The bottom of a frustrated band on an infinite decorated chain of four sites per cell

The operator cᵢ† puts a particle on site i. H is the sum of h over all shifts of the site numbers by multiples of 4. Enclose the lowest one-particle energy E₀ for
  (a) h = (−c₁†c₂ + c₁†c₅ − c₂†c₄ + c₂†c₅ + c₂†c₆ + c₃†c₄ + c₃†c₆ + h.c.) − c₂†c₂ + c₃†c₃
  (b) h = (c₁†c₂ − c₁†c₅ − c₂†c₄ + c₂†c₅ + c₂†c₆ + c₃†c₄ + c₃†c₆ + h.c.)
  (c) h = (−c₁†c₂ − c₁†c₅ + c₂†c₄ − c₂†c₅ − c₂†c₆ − c₃†c₄ − c₃†c₆ + h.c.) − c₁†c₁ − c₂†c₂ + 2c₃†c₃
  (d) h = (c₁†c₂ − 2c₁†c₅ − 2c₂†c₄ − c₂†c₅ − 2c₂†c₆ − 2c₃†c₄ − 2c₃†c₆ + h.c.)

Bounds are rounded outwards (lower ones down, upper ones up). Percentages come from the rounded numbers as printed.

(a) For amplitudes that gain a phase z = exp(ik) per cell, H becomes
  [z + z⁻¹, −1 + z⁻¹, 0, 0]
  [−1 + z, −1 + z + z⁻¹, z⁻¹, −1]
  [0, z, 1, 1]
  [0, −1, 1, 0]
Making every hopping negative can only lower E₀, as replacing ψ by |ψ| shows. The least ratio Hψ/ψ of any positive ψ is then a lower bound (Barta). With all hoppings negative and z = 1, (2, 3, 1, 1) goes to (−10, −15, −3, −4), so E₀ ≥ −5.

With the true signs, and x = cos k in [−1, 1], the leading minors of H + 4.8 are
  2x + 4.8 ≥ 2.8, least at x = −1
  4x² + 19.2x + 16.24 ≥ 1.04, least at x = −1
  23.2x² + 109.36x + 89.392 ≥ 3.232, least at x = −1
  103.36x² + 484.528x + 385.0016 ≥ 3.8336, least at x = −1
The last is never negative and the others are positive, so by Sylvester's criterion E₀ ≥ −4.8. But det(H + 4.7) = 99.16x² + 454.652x + 348.0281 is −7.4639 at x = −1, so a level lies below −4.7.

Hence −4.8 ≤ E₀ ≤ −4.7, a gap of 2.1% of the upper bound's depth below the spectrum's mean (at 0). Numerically (uncertified) E₀ ≈ −4.7675, so the upper bound has 68% of the slack.

(b) Now H(z) is
  [−z − z⁻¹, 1 + z⁻¹, 0, 0]
  [1 + z, z + z⁻¹, z⁻¹, −1]
  [0, z, 0, 1]
  [0, −1, 1, 0]
With all hoppings negative and z = 1, (5, 6, 2, 2) goes to (−22, −26, −8, −8), so E₀ ≥ −22/5 = −4.4.

With the true signs, the leading minors of H + 3 are
  −2x + 3 ≥ 1, least at x = 1
  −4x² − 2x + 7 ≥ 1, least at x = 1
  −12x² − 4x + 18 ≥ 2, least at x = 1
  −28x² − 10x + 38 ≥ 0, least at x = 1
So E₀ ≥ −3. The determinant reaches 0. The bounds meet, so E₀ = −3.

(c) Now H(z) is
  [−1 − z − z⁻¹, −1 − z⁻¹, 0, 0]
  [−1 − z, −1 − z − z⁻¹, −z⁻¹, 1]
  [0, −z, 2, −1]
  [0, 1, −1, 0]
With all hoppings negative and z = 1, (7, 8, 2, 2) goes to (−37, −42, −6, −10), so E₀ ≥ −37/7 ≥ −5.29.

With the true signs, the leading minors of H + 5.2 are
  −2x + 4.2 ≥ 2.2, least at x = 1
  4x² − 18.8x + 15.64 ≥ 0.84, least at x = 1
  28.8x² − 133.36x + 108.408 ≥ 3.848, least at x = 1
  141.76x² − 651.872x + 517.8416 ≥ 7.7296, least at x = 1
So E₀ ≥ −5.2. But det(H + 5.1) = 136.84x² − 615.264x + 471.4401 is −6.9839 at x = 1, so a level lies below −5.1.

Hence −5.2 ≤ E₀ ≤ −5.1, a gap of 2.0% of the upper bound's depth below the spectrum's mean (at 0). Numerically E₀ ≈ −5.1489, so the lower bound has 51% of the slack.

(d) Now H(z) is
  [−2z − 2z⁻¹, 1 − z⁻¹, 0, 0]
  [1 − z, −2z − 2z⁻¹, −2z⁻¹, −2]
  [0, −2z, 0, −2]
  [0, −2, −2, 0]
With all hoppings negative and z = 1, (6, 9, 4, 4) goes to (−42, −64, −26, −26), so E₀ ≥ −64/9 ≥ −7.12.

With the true signs, the leading minors of H + 6 are
  −4x + 6 ≥ 2, least at x = 1
  16x² − 46x + 34 ≥ 4, least at x = 1
  96x² − 260x + 180 ≥ 16, least at x = 1
  576x² − 1376x + 800 ≥ 0, least at x = 1
So E₀ ≥ −6. The determinant reaches 0. The bounds meet, so E₀ = −6.